Choosing moments to bound the energy of 2,6-naphthoquinodimethane in the Hubbard model

The molecule is C₁₂H₁₀, with the SMILES C=C1C=CC2=CC(=C)C=CC2=C1. Its 12 carbons, numbered in that order, have one π orbital each, and the 13 bonds are 1–2–…–8, 9–10–11–12, 2–12, 5–11 and 7–9. The Hamiltonian is H = −t Σ hᵢⱼ + U Σ nᵢ↑nᵢ↓, where hᵢⱼ = Σσ (c†ᵢσ cⱼσ + h.c.) hops along a bond. Here t = 1 and U = 2, so energies are in units of t.

E₀ is the lowest energy of this finite lattice model with 12 π electrons. Which of 11 families of constraints raise a lower bound on it most?

Bounds are rounded outwards (lower ones down, upper ones up), and in the table of candidates, shares between 1.5% and 2% are rounded down. Unless stated otherwise, gaps and percentages come from the printed numbers.

The Hückel levels are ±2.35805, ±1.85232, ±1.32857, ±1.31089, ±0.69979 and ±0.18785, so 12 free electrons close a shell below a gap of 0.37570, at a total of −15.47. With the interaction, the best determinant found, which breaks spin symmetry with |n↑ − n↓| up to 0.72, gives E₀ ≤ −9.7626, and a Lanczos vector of spin 0 over 853,776 determinants gives E₀ ≤ −10.4716. Their difference, 0.7090, serves as the correlation energy.

A ground state makes the matrix ⟨A†B⟩ positive semidefinite for A, B in any list of operators, and has ⟨A†(Σnᵢ − 12)⟩ = 0, so the least ⟨H⟩ under these conditions is a lower bound. The first list has 1, cᵢσ, nᵢ, nᵢ↑nᵢ↓, cᵢ↑cᵢ↓, the spins Sᵢ and their adjoints. Averaging over spin rotations, particle–hole conjugation and the symmetry (1↔8, 2↔7, 3↔9, 4↔10, 5↔11, 6↔12) leaves 171 unknown moments, and the bound is −15.4750, which up to rounding is no better than dropping the interaction. No state has the optimal moments found. They make atom 2 empty, single and double with probabilities p₀ = 0.000, p₁ = 1.000 and p₂ = 0.000, for which Cauchy–Schwarz limits √(⟨h₁₂⟩² + ⟨h₂₃⟩² + ⟨h₂,₁₂⟩²) to √(8p₁)(√p₀ + √p₂) = 0.00, yet they have √(1.442² + 0.911² + 0.995²) = 1.97.

At atom 2 the equations of motion are
  [c₂↑, H] = −c₁↑ − c₃↑ − c₁₂↑ + 2n₂↓c₂↑,
  [n₂↓c₂↑, H] = 2n₂↓c₂↑ − (n₂↓c₁↑ − S⁻₂c₁↓ + c†₁↓c₂↑c₂↓) − (n₂↓c₃↑ − S⁻₂c₃↓ + c†₃↓c₂↑c₂↓) − (n₂↓c₁₂↑ − S⁻₂c₁₂↓ + c†₁₂↓c₂↑c₂↓).
They suggest some of these 11 candidates, each taken together with adjoints, spin-rotated images and i ↔ j:
- Hubbard operators: nᵢ↓cᵢ↑ on the 12 atoms
- bond hops: c†ᵢσ cⱼσ′ on the 13 bonds
- bond pairs: cᵢσ cⱼσ′ on the 13 bonds
- spin-dressed electrons: Sᶻᵢcⱼ↑ + S⁻ᵢcⱼ↓ on the 13 bonds
- charge-dressed electrons: nᵢcⱼ↑ on the 13 bonds
- pair-dressed holes: c†ⱼ↓cᵢ↑cᵢ↓ on the 13 bonds
- exchange operators: Sᵢ·Sⱼ on the 13 bonds
- distant spin dressings: Sᶻᵢcₖ↑ + S⁻ᵢcₖ↓ on the 18 pairs i, k two bonds apart
- two-site density matrices: ρ ⪰ 0 on the 13 bonds
- three-site density matrices: ρ ⪰ 0 on the 18 connected triples
- stationarity conditions: ⟨[H, A†B]⟩ = 0, true of any eigenstate, for A and B of the form cᵢ↑ or nᵢ↓cᵢ↑

Each round tries every candidate left. The table gives the share of the remaining gap that it closes, and the best is kept. A row ends when its family is kept. We stop after six rounds. Figures for sets whose bounds aren't printed use unrounded values.

candidate | round 1 | round 2 | round 3 | round 4 | round 5 | round 6
Hubbard operators | 88%
bond hops | 75% | 0% | 6% | 2% | 1.9% | 1%
bond pairs | 41% | 0% | 0% | 0% | 0% | 0%
spin-dressed electrons | 0% | 52%
charge-dressed electrons | 55% | 17% | 8% | 7%
pair-dressed holes | 45% | 8% | 6% | 3% | 22%
exchange operators | 0% | 0% | 0% | 0% | 0% | 0%
distant spin dressings | 0% | 38% | 47%
two-site density matrices | 30% | 0% | 0% | 0% | 0% | 0%
three-site density matrices | 62% | 10% | 16% | 1.7% | 6% | 6%
stationarity conditions | 0% | 0% | 2% | 0.3% | 0.4% | 5%

round | added | moments | largest block | seconds for the kept set | E₀ ≥ | gap/correlation energy
1 | Hubbard operators | 222 | 12 | 0.1 | −11.0917 | 87%
2 | spin-dressed electrons | 427 | 25 | 0.3 | −10.7673 | 42%
3 | distant spin dressings | 956 | 43 | 1.2 | −10.6279 | 22%
4 | charge-dressed electrons | 1435 | 56 | 4.4 | −10.6173 | 21%
5 | pair-dressed holes | 2034 | 69 | 7.8 | −10.5848 | 16%
6 | three-site density matrices | 2187 | 69 | 12 | −10.5778 | 15%

The spin-dressed electrons work together with the Hubbard operators: they raise the bound by under 0.001 in round 1, but by 0.3244 in round 2. Once the Hubbard operators are in, the gain from bond hops falls from 3.758 to under 0.001. Leaving one family out of the final set multiplies its gap by 3.2 (Hubbard operators), 2.1 (spin-dressed electrons), 1.67 (distant spin dressings), 1.24 (charge-dressed electrons), 1.30 (pair-dressed holes) and 1.07 (three-site density matrices).

Here are some uncertified moments of the optima found, beside the symmetry-averaged trial state's. Spin correlations are left out where the energy needn't fix them yet.

moment | round 1 | round 2 | round 6 | trial state
⟨n₁↑n₁↓⟩ | 0.077 | 0.101 | 0.108 | 0.118
⟨n₂↑n₂↓⟩ | 0.173 | 0.183 | 0.187 | 0.191
⟨n₃↑n₃↓⟩ | 0.140 | 0.158 | 0.168 | 0.172
⟨n₄↑n₄↓⟩ | 0.146 | 0.161 | 0.168 | 0.174
⟨n₅↑n₅↓⟩ | 0.165 | 0.181 | 0.187 | 0.193
⟨h₁₂⟩ | 1.232 | 1.237 | 1.222 | 1.252
⟨h₂₃⟩ | 0.947 | 0.932 | 0.925 | 0.904
⟨h₂,₁₂⟩ | 1.023 | 1.017 | 1.018 | 1.007
⟨h₃₄⟩ | 1.383 | 1.430 | 1.454 | 1.477
⟨h₄₅⟩ | 0.997 | 0.967 | 0.947 | 0.934
⟨S₁·S₂⟩ | – | −0.291 | −0.268 | −0.271
⟨S₂·S₃⟩ | – | −0.167 | −0.137 | −0.123
⟨S₂·S₁₂⟩ | – | −0.197 | −0.167 | −0.157
⟨S₃·S₄⟩ | – | −0.358 | −0.346 | −0.343

The mean occupations per one-electron orbital, each rounded on its own, are:

level | round 1 | round 2 | round 6 | trial state
−2.35805 | 1.978 | 1.966 | 1.964 | 1.964
−1.85232 | 1.965 | 1.956 | 1.955 | 1.953
−1.32857 | 1.936 | 1.942 | 1.940 | 1.941
−1.31089 | 1.934 | 1.942 | 1.941 | 1.945
−0.69979 | 1.814 | 1.874 | 1.882 | 1.898
−0.18785 | 1.352 | 1.524 | 1.558 | 1.613
0.18785 | 0.648 | 0.476 | 0.442 | 0.387
0.69979 | 0.186 | 0.126 | 0.118 | 0.102
1.31089 | 0.066 | 0.058 | 0.059 | 0.055
1.32857 | 0.064 | 0.058 | 0.060 | 0.059
1.85232 | 0.035 | 0.044 | 0.045 | 0.047
2.35805 | 0.022 | 0.033 | 0.036 | 0.036

With the multipliers checked in interval arithmetic, the families kept give −10.5778 ≤ E₀ ≤ −10.4716. For other values of U, here is the bracket with the first list and Hubbard operators, and the share of it that one more family closes.

U | 1 | 4 | 8 | 16
E₀ ≤ | −12.731 | −7.215 | −4.107 | −2.136
E₀ ≥ | −12.966 | −8.432 | −5.477 | −3.082
bond hops | 0% | 0.2% | 0.4% | 0.3%
bond pairs | 0% | 0% | 0% | 0%
spin-dressed electrons | 48% | 52% | 54% | 57%
charge-dressed electrons | 16% | 20% | 20% | 17%
pair-dressed holes | 9% | 6% | 5% | 2%
exchange operators | 0% | 0% | 0% | 0%
distant spin dressings | 46% | 28% | 19% | 10%
two-site density matrices | 0% | 0% | 0% | 0%
three-site density matrices | 4% | 18% | 28% | 37%
stationarity conditions | 0% | 0% | 0% | 0%